Two strictly correlated electrons in a dome-shaped dot with a dome-shaped core

In the continuous plane, two electrons have a density ρ that is the sum of a part ∝ (1 − r²/4)^(3/2) for r < 2, holding 0.8, and a part ∝ (1 − r²/36)² for r < 6, holding 1.2. Pairs at distance d repel with w = 1/d. V is the least mean repulsion of any plan, a joint distribution of the two positions with density ρ.

Bounds on the repulsion are rounded outwards (lower ones down, upper ones up). Gaps come from the printed numbers.

The distance is at most r₁ + r₂, with equality on opposite sides of the centre. Its mean is therefore at most ∫rρ ≈ 0.8·0.9817 + 1.2·(96/35) ≈ 4.077, and as w is falling and convex, V ≥ w(∫rρ) ≥ 0.245. Placing the second electron at −r₁ gives V ≤ ∫ρ/(4r) ≤ 0.455. Convexity also makes it best to match small radii with large ones, since swapping partners brings two distances closer together whenever one pair has both larger radii. With N(r) the mean number within r, the optimal plan has N(r₁) = t and N(r₂) = 2 − t, for t uniform in (0, 1). The two radii meet at r = 1.64.

To bound its energy, cut t into K equal slices. Since w is convex, a pair's mean repulsion in a slice is at least w at its mean distance (Jensen), and at most the chord of w there, drawn across all distances that the positions' ranges allow (w at the least, if they are unbounded). For K = 5, with the chords from unrounded radii:
t | inner radius | outer radius | mean distance | repulsion ≥ | ≤
0 to 0.2 | 0 to 0.594 | 4.02 to 6.00 | 0.391 + 4.58 | 0.2011 | 0.2129
0.2 to 0.4 | 0.594 to 0.869 | 3.32 to 4.02 | 0.7370 + 3.657 | 0.2275 | 0.2304
0.4 to 0.6 | 0.869 to 1.11 | 2.73 to 3.32 | 0.990 + 3.02 | 0.2493 | 0.2521
0.6 to 0.8 | 1.11 to 1.35 | 2.13 to 2.73 | 1.229 + 2.432 | 0.2731 | 0.2768
0.8 to 1 | 1.35 to 1.64 | 1.64 to 2.13 | 1.489 + 1.857 | 0.2988 | 0.3029

Averaging over the slices, with the last upper bound standing for V in gap/V:
K | V ≥ | V ≤ | gap/V | time
1 | 0.245 | 0.416 | 68% | <0.01 s
2 | 0.248 | 0.281 | 13% | <0.01 s
5 | 0.24996 | 0.25502 | 2.0% | 0.01 s
20 | 0.25022 | 0.25058 | 0.14% | 0.03 s
100 | 0.2502427 | 0.2502604 | 0.0071% | 0.1 s
500 | 0.25024387 | 0.25024483 | 0.00038% | 0.7 s

The dual certificate is the Kantorovich potential u, with u′(r) = w′(r + f), where f is the partner's radius, and u(∞) = 0. Then u(r₁) + u(r₂) − w(d) is greatest on the plan, where it equals 0.496, so V = ∫ρu − 0.496. Uncertified values:
r | N(r) | f | w(r + f) | u(r) | u(f)
0.13 | 0.010 | 5.35 | 0.182 | 0.492 | 0.186
0.29 | 0.050 | 4.852 | 0.194 | 0.487 | 0.204
0.51 | 0.150 | 4.245 | 0.210 | 0.478 | 0.229
0.74 | 0.300 | 3.65 | 0.228 | 0.467 | 0.258
0.93 | 0.449 | 3.17 | 0.244 | 0.456 | 0.284
1.1 | 0.592 | 2.75 | 0.260 | 0.445 | 0.311
1.3 | 0.758 | 2.26 | 0.281 | 0.431 | 0.347
1.5 | 0.910 | 1.816 | 0.302 | 0.414 | 0.384
1.7 | 1.034 | 1.5841 | 0.304 | 0.395 | 0.406
2.4 | 1.289 | 1.24 | 0.275 | 0.336 | 0.435
3.3 | 1.593 | 0.878 | 0.239 | 0.277 | 0.459
4.2 | 1.841 | 0.527 | 0.212 | 0.231 | 0.477